H₂⁺ in a hard spheroid

Let r₁ and r₂ be the distances from z = −0.25 and z = 0.25 on the axis. An electron is kept to r₁ + r₂ < 1, with ψ = 0 on the boundary and H = −½∇² − 1/r₁ − 1/r₂, in atomic units. Enclose E, the lowest level with L_z = 0, in the 3D continuum.

Bounds are rounded outwards (lower ones down, upper ones up), as are the least and greatest ratios before they are added. Gaps come from the printed numbers.

Removing the wall and merging the charges gives E ≥ −2.

With ξ, η = (r₁ ± r₂)/0.5 and ψ = f(ξ)g(η), 2r₁r₂(H − ε)ψ/ψ = α(ξ) + β(η), where
  αf = (1 − ξ²)f″ − 2ξf′ − (0.125εξ² + ξ)f,
  βg = (η² − 1)g″ + 2ηg′ + 0.125εη²g.
For positive f and g that vanish at the wall, min α + min β ≥ 0 proves E ≥ ε, and max α + max β ≤ 0 proves E ≤ ε, since (H − ε)ψ/ψ then has one sign (Barta). Put ξ = 1 + t in f and η = 1 − 2t in g, with derivatives in t from now on. When a quotient's numerator and denominator are expanded in t^j(1 − t)^(n − j), it is a weighted mean of the ratios of their coefficients.

At ε = 16:
  αf = −(2t + t²)f″ − (2 + 2t)f′ − (3 + 5t + 2t²)f, and a finite α needs f″(1) = −(4/3)f′(1),
  f = (1 − t)(23 − 5t − 4t² + t³) = 23 − 28t + t² + 5t³ − t⁴,
  α = (−13 + 4t − t² + 7t³ + 3t⁴ − 2t⁵)/(23 − 5t − 4t² + t³),
  with ratios −13/23 ≈ −0.565, −61/110 ≈ −0.555, −115/206 ≈ −0.558, −102/189 ≈ −0.540, −35/85 ≈ −0.412, −2/15 ≈ −0.133.
  βg = −(t − t²)g″ − (1 − 2t)g′ + (2 − 8t + 8t²)g,
  g = 5 + 7t − 4t² − 5t³ + 3t⁵ − t⁶,
  β = (3 + 4t − 3t² + 18t³ − 67t⁴ + 92t⁵ − 68t⁶ + 32t⁷ − 8t⁸)/(5 + 7t − 4t² − 5t³ + 3t⁵ − t⁶),
  with ratios 3/5 ≈ 0.600, 28/47 ≈ 0.596, 109/185 ≈ 0.589, 252/398 ≈ 0.633, 328/510 ≈ 0.643, 252/398 ≈ 0.633, 109/185 ≈ 0.589, 28/47 ≈ 0.596, 3/5 ≈ 0.600.
Since −0.57 + 0.58 > 0, E ≥ 16.

At ε = 18:
  αf = −(2t + t²)f″ − (2 + 2t)f′ − (3.25 + 5.5t + 2.25t²)f,
  f = (1 − t)(9 − t − 3t² + t³) = 9 − 10t − 2t² + 4t³ − t⁴,
  α = (−9.25 + 9.75t − 9t² − 4.5t³ + 1.25t⁴ − 2.25t⁵)/(9 − t − 3t² + t³),
  with ratios −9.25/9 ≈ −1.0278, −36.5/44 ≈ −0.8295, −62.5/83 ≈ −0.7530, −65.5/76 ≈ −0.8618, −42/34 ≈ −1.2353, −14/6 ≈ −2.3333.
  βg = −(t − t²)g″ − (1 − 2t)g′ + (2.25 − 9t + 9t²)g,
  g = 4 + 6t − 3t² − 6t³ + 3t⁴,
  β = (3 + 1.5t + 11.25t² − 52.5t³ + 93.75t⁴ − 81t⁵ + 27t⁶)/(4 + 6t − 3t² − 6t³ + 3t⁴),
  with ratios 3/4 ≈ 0.7500, 19.5/30 ≈ 0.6500, 63.75/87 ≈ 0.7328, 67.5/122 ≈ 0.5533, 63.75/87 ≈ 0.7328, 19.5/30 ≈ 0.6500, 3/4 ≈ 0.7500.
Since −0.753 + 0.750 < 0, E ≤ 18.

Polynomials fitted to flatten α and β do better, and are checked exactly. Numerical solutions guide the fits and each ε. The ranges are taken at ε ≈ E, and gaps are relative to the rise 18.4 above the free level for charge 2.
degree | range of α | range of β | lower | upper | relative gap | seconds
2 | 1.3 | 0.17 | 9 | 24 | 0.82 | 0.2
3 | 0.59 | 0.17 | 13.8 | 20.3 | 0.35 | 0.2
4 | 0.014 | 0.0043 | 16.32 | 16.45 | 0.0071 | 0.1
6 | 5.6e-5 | 5.3e-5 | 16.40006 | 16.40077 | 3.9e-5 | 0.1
8 | 1.6e-7 | 3.7e-7 | 16.4003937 | 16.4003973 | 2.0e-7 | 0.1
11 | 3.2e-10 | 1.7e-9 | 16.400395491 | 16.400395505 | 7.6e-10 | 0.2
α and β approach the separation constants −0.6253 and 0.6253 (uncertified).

Varying the wall's ξ:
wall's ξ | lower | upper
1.7 | 28.63520 | 28.63521
2 | 16.40039 | 16.40040
2.4 | 8.67676 | 8.67677
2.8 | 4.78345 | 4.78346